The hyperfine ground state of a donor with 73 nuclei

A spin 1/2, S₁, has H = Σ A S₁·I (model values, MHz) with 1 × ²⁰⁹Bi (I = 9/2, A = 50), 24 × ²⁹Si (I = 1/2, A = 15), 24 × ²⁹Si (I = 1/2, A = 8) and 24 × ²⁹Si (I = 1/2, A = 1). Bound the lowest energy E₀.

Bounds are rounded outwards (lower ones down, upper ones up), term by term in the sums for δ. Errors come from the printed bounds.

E₀ is at least the sum of the minima of H's parts, and for spins a ≤ b a dot product lies between −a(b+1) and ab. Nucleus by nucleus, E₀ ≥ −50×(1/2)×(9/2 + 1) − 24×15×(1/2)×(1/2 + 1) − 24×8×(1/2)×(1/2 + 1) − 24×1×(1/2)×(1/2 + 1) = −569.5.

Call the groups' total spins S₂ to S₅. A star of bonds has no sign problem, so by Perron–Frobenius the ground state has each at its largest size, K = 9/2 for S₂, 24×1/2 = 12 for S₃, 24×1/2 = 12 for S₄ and 24×1/2 = 12 for S₅. Lieb–Mattis gives its total spin, S = |9/2 + 12 + 12 + 12 − 1/2| = 40. The collinear state gives E₀ ≤ −(1/2)×(50×9/2 + 15×12 + 8×12 + 1×12) = −256.5, and group by group E₀ ≥ −50×(1/2)×(9/2 + 1) − 15×(1/2)×(12 + 1) − 8×(1/2)×(12 + 1) − 1×(1/2)×(12 + 1) = −293.5.

Slice the couplings into nested layers, each with one coupling to a sum of spins S(…):
  35 S₁·S₂ ≥ −35×(1/2)×(9/2 + 1) = −96.25
  7 S₁·S(2,3) ≥ −7×(1/2)×(33/2 + 1) = −61.25
  7 S₁·S(2,3,4) ≥ −7×(1/2)×(57/2 + 1) = −103.25
  S₁·S(2,3,4,5) ≥ −1×(1/2)×(81/2 + 1) = −20.75
So E₀ ≥ −281.5.

For spin 1/2 and A > 0 the ground state has every group up and the central spin down, mixed with single flip-flops. Its energy is −ΣAK/2 − δ, where the secular equation reads δ = Σ A²K/(2ΣAK + 2δ − A). Here 2ΣAK = 1026 and A²K = 50²×9/2 = 11250, 15²×12 = 2700, 8²×12 = 768, 1²×12 = 12. The right side falls with δ, so upper and lower bounds alternate, starting from half the largest A:
  δ ≤ 25 gives δ ≥ 11250/1026 + 2700/1061 + 768/1068 + 12/1075 ≥ 10.96 + 2.54 + 0.71 + 0.01 = 14.22
  δ ≥ 14.22 gives δ ≤ 11250/1004.44 + 2700/1039.44 + 768/1046.44 + 12/1053.44 ≤ 11.21 + 2.6 + 0.74 + 0.02 = 14.57
  δ ≤ 14.57 gives δ ≥ 11250/1005.14 + 2700/1040.14 + 768/1047.14 + 12/1054.14 ≥ 11.192 + 2.595 + 0.733 + 0.011 = 14.531
  δ ≥ 14.531 gives δ ≤ 11250/1005.062 + 2700/1040.062 + 768/1047.062 + 12/1054.062 ≤ 11.194 + 2.596 + 0.734 + 0.012 = 14.536
So E₀ ≥ −(1026/4 + 14.536) = −271.036, and E₀ ≤ −271.031.

From above, couple spins of sizes a and b to c (a ⊗ b → c), step by step. In a coupled state Sᵢ acts as gᵢS(X) (projection theorem), with g = 1 at first. Joining X to Y adds the energy G times the product S(X)·S(Y), where G = Σ A gᵢgⱼ over the bonds between them:
  Align S(2,3) to 33/2: g = 3/11 for spin 9/2 and 8/11 for spin 12.
  Align S(4,5) to 24: g = 1/2.
  S₁ with S(2,3), 1/2 ⊗ 33/2 → 16: product (272 − 0.75 − 288.75)/2 = −8.75, G = 50×(3/11) + 15×(8/11) = 270/11, energy −4725/22; g scales by (0.75 − 8.75)/272 = −1/34 and 35/34.
  S(1,2,3) with S(4,5), 16 ⊗ 24 → 40: product (1640 − 272 − 600)/2 = 384, G = 8×(−1/34)×(1/2) + 1×(−1/34)×(1/2) = −9/68, energy −864/17.
So E₀ ≤ −4725/22 − 864/17 < −265.59, with S = 40.

Diagonalizing 5 states certifies −271.0342 ≤ E₀ ≤ −271.0341 MHz. Measured from the upper end, and relative to the 14.5341 that it gains below the collinear state, the errors are 2054% for nuclei, 155% for groups, 72% for layers, 0.013% for δ's lower bound on E₀ and 37% for the coupled state. At total Sᶻ = 40, ⟨Sᶻ⟩ ≈ −0.472 for S₁, 4.478 for S₂, 11.995 for S₃, 11.999 for S₄ and 12.000 for S₅.